The spinless Salpeter equation for a particle of mass 2 in a sum of two powers

In the continuum in three dimensions (ħ = c = 1), H = √(p² + 4) + V(r), with V = r − 1/√r. Bound the lowest level E for ℓ = 0, 1 and 2. Gaps are relative to the kinetic energy, without the rest mass.

Bounds are rounded outwards (lower ones down, upper ones up). Gaps and other percentages come from the printed numbers.

Two local substitutes for the root give lower bounds. One is Herbst's inequality, which in the sector ℓ is |p| ≥ C/r with C = 2Γ(ℓ/2 + 1)²/Γ(ℓ/2 + ½)². It's applied after √(p² + 4) ≥ s|p| + 2√(1 − s²) for any s in [0, 1]. The other uses that the square root is operator monotone: for any φ(r), 4 + p² ≥ M = 4 + φ′ + (2ℓ + 2)φ/r − φ², so H ≥ V + √M if M ≥ 0. From above, the root lies below each tangent (4 + p² + μ²)/(2μ), which gives a Schrödinger operator, and Ritz's method can take it exactly in momentum space. All bounds are proved in interval arithmetic. Brackets show the gap to the best bound on the other side.

For ℓ = 0, where the kinetic energy is about 0.838 (uncertified):
- With C = 2/π and s = 0.67, V + 0.67C/r ≥ −0.1219, with its minimum at r ≈ 0.36, and the mass adds about 1.4847, so E ≥ 1.362 (89%).
- φ = 1.8 gives M = 3.6/r + 0.76 and E ≥ 1.904 (25%), tightest at r ≈ 0.54.
- φ = 1 + 1.83r e^(−0.5r) gives M = 2/r + 3 + 5.49e^(−0.5r) − 4.575r e^(−0.5r) − 3.3489r²e^(−r) and E ≥ 2.078 (4.0%), tightest at r ≈ 0.31 and 1.1.
- The best φ solves a Klein–Gordon problem: a validated node count shows 4 + p² ≥ max(2.088 − V, 0)², so E ≥ 2.088 (2.8%).
- The nonrelativistic tangent μ = 2 adds 2 to the level of p²/4 + V, at most 0.3093, so E ≤ 2.310 (26%).
- The tangent μ = 2.8 adds about 2.1143 to the level of p²/5.6 + V, at most 0.0746, so E ≤ 2.189 (12%).
- The radial function e^(−2.2r) has ⟨V⟩ ≈ −0.7124 and ⟨p²⟩ = 4.84, so Jensen's inequality would put its kinetic term below 2.9733. Its momentum density, ∝ p²/(p² + 4.84)⁴, gives about 2.8351, so E ≤ 2.123 (4.2%).
- Polynomials of 4, 6 and 8 terms times e^(−4r) give E ≤ 2.11187, 2.11184 and 2.11183 (1.2 s).
So 2.088 ≤ E ≤ 2.11183, a gap of 2.8%. The last Ritz step gained under 0.1% of that.

For ℓ = 1, where the kinetic energy is about 0.968 (uncertified):
- With C = π/2 and s = 0.7, V + 0.7C/r ≥ 1.0563, with its minimum at r ≈ 0.81, and the mass adds about 1.4283, so E ≥ 2.484 (51%).
- φ = 2 gives M = 8/r and E ≥ 2.825 (16%), tightest at r ≈ 0.94.
- φ = 0.76 + 6.2r/(4 + r²) gives M = 3.04/r + 3.4224 + 31/(4 + r²) − 9.424r/(4 + r²) − 50.84r²/(4 + r²)² and E ≥ 2.951 (3.2%), tightest at r ≈ 0.41 and 1.2.
- The best φ gives E ≥ 2.9722 (1.0%).
- The nonrelativistic tangent μ = 2 adds 2 to the level of p²/4 + V, at most 1.20805, so E ≤ 3.2081 (24%).
- The tangent μ = 2.95 adds about 2.15297 to the level of p²/5.9 + V, at most 0.88413, so E ≤ 3.0371 (6.7%).
- The radial function r e^(−2.4r) has ⟨V⟩ ≈ −0.02016 and ⟨p²⟩ = 5.76, so Jensen's inequality would put its kinetic term below 3.12410. Its momentum density, ∝ p⁴/(p² + 5.76)⁶, gives about 3.02079, so E ≤ 3.0007 (2.9%).
- Polynomials of 4, 6 and 8 terms times r e^(−4r) give E ≤ 2.982151, 2.982150 and 2.982150 (1.4 s).
So 2.9722 ≤ E ≤ 2.982150, a gap of 1.0%. The last Ritz step gained under 0.1% of that.

For ℓ = 2, where the kinetic energy is about 1.13 (uncertified):
- With C = 8/π and s = 0.74, V + 0.74C/r ≥ 1.856, with its minimum at r ≈ 1.2, and the mass adds about 1.345, so E ≥ 3.20 (36%).
- φ = 2 gives M = 12/r and E ≥ 3.44 (15%), tightest at r ≈ 1.1.
- φ = 0.53 + 7.3r/(4 + r²) gives M = 3.18/r + 3.7191 + 51.1/(4 + r²) − 7.738r/(4 + r²) − 67.89r²/(4 + r²)² and E ≥ 3.554 (4.6%), tightest at r ≈ 1.4.
- The best φ gives E ≥ 3.5991 (0.61%).
- The nonrelativistic tangent μ = 2 adds 2 to the level of p²/4 + V, at most 1.88677, so E ≤ 3.8868 (25%).
- The tangent μ = 3.1 adds about 2.19516 to the level of p²/6.2 + V, at most 1.45927, so E ≤ 3.6545 (4.9%).
- The radial function r² e^(−2.5r) has ⟨V⟩ ≈ 0.50593 and ⟨p²⟩ = 6.25, so Jensen's inequality would put its kinetic term below 3.20157. Its momentum density, ∝ p⁶/(p² + 6.25)⁸, gives about 3.11985, so E ≤ 3.6258 (2.4%).
- Polynomials of 4, 6 and 8 terms times r² e^(−4r) give E ≤ 3.605988, 3.605945 and 3.605944 (1.5 s).
So 3.5991 ≤ E ≤ 3.605944, a gap of 0.61%. The last Ritz step gained under 0.1% of that.

The step from ℓ = 0 to ℓ = 1 is therefore between 0.860 and 0.895.